Charge transfer with three strictly correlated electrons on 5 sites of a square lattice

A finite lattice model has three electrons, at most one per site. The sites are A (2,0), B (0,1), C (1,1), D (2,1), E (3,1):

      A
  B C D E

The Coulomb pair energy 60/r is rounded to w = 60, 42, 30, 27, 20 at squared distances r² = 1, 2, 4, 5, 9. For 0 ≤ x ≤ 0.6 the mean occupations are ρ = A 0.5, B 0.1 + x, C 0.4 + x, D 1 − x, E 1 − x. A plan is a mixture of configurations (lists of occupied sites) with these means, and V(x) is the least mean repulsion of any plan.

The pair energies are
   B  C  D  E
A 27 42 60 42
B    60 30 20
C       60 30
D          60

Lower bounds. For a potential u on the sites, let c be the least of repulsion minus summed u over the 10 configurations. Averaging over a plan gives V(x) ≥ c + Σ u_i ρ_i(x), a line of slope u_B + u_C − u_D − u_E. Each u below is optimal at the stated x, and a configuration that attains c is in brackets.
1. At x = 0, u = (52, 0, 40, 88, 45) has c = 117 − 140 = −23 (ABD) and Σuρ = 175 − 93x, so V ≥ 152 − 93x.
2. At x = 0.6, u = (19, 15, 52, 40, 0) has c = 129 − 86 = 43 (ABC) and Σuρ = 71.8 + 27x, so V ≥ 114.8 + 27x.
3. Lines 1 and 2 cross at x = 0.31, where u = (7, 0, 40, 43, 0) has c = 117 − 50 = 67 (ABD) and Σuρ = 62.5 − 3x, so V ≥ 129.5 − 3x.
4. Lines 2 and 3 cross at x = 0.49, where u = (7, 3, 40, 40, 0) has c = 117 − 50 = 67 (ABD) and Σuρ = 59.8 + 3x, so V ≥ 126.8 + 3x.

Upper bounds. At both ends, and wherever the highest line changes, a plan attains it:
x = 0: 0.5 ADE + 0.4 CDE + 0.1 BDE costs 0.5·162 + 0.4·150 + 0.1·110 = 152.
Lines 1 and 3, x = 22.5/90 = 0.25: 0.4 CDE + 0.25 ABD + 0.25 ACE + 0.1 BDE costs 0.4·150 + 0.25·117 + 0.25·114 + 0.1·110 = 128.75.
Lines 3 and 4, x = 2.7/6 = 0.45: 0.45 ACE + 0.4 BCD + 0.1 BDE + 0.05 ABD costs 0.45·114 + 0.4·150 + 0.1·110 + 0.05·117 = 128.15.
Lines 4 and 2, x = 12/24 = 0.5: 0.4 ACE + 0.4 BCD + 0.1 ABD + 0.1 BCE costs 0.4·114 + 0.4·150 + 0.1·117 + 0.1·110 = 128.3.
x = 0.6: 0.4 BCD + 0.3 ACE + 0.2 ABC + 0.1 BCE costs 0.4·150 + 0.3·114 + 0.2·129 + 0.1·110 = 131.
Mixing neighbouring plans attains it in between, so V is exact throughout. Its greatest sag below its end-to-end chord is 14.5, and relative to that the largest gap was 37% with 2 lines and 1.7% with 3.

At a kink two potentials are optimal, so their difference stops a combination of counts n from fluctuating:
x | slope | in every optimal plan
0.25 | −93 → −3 | n(BC) = 1
0.45 | −3 → 3 | n(B) − n(D) = 0
0.5 | 3 → 27 | n(DE) = 1
For any bias b between −93 and −3, V(x) − bx is least at x = 0.25.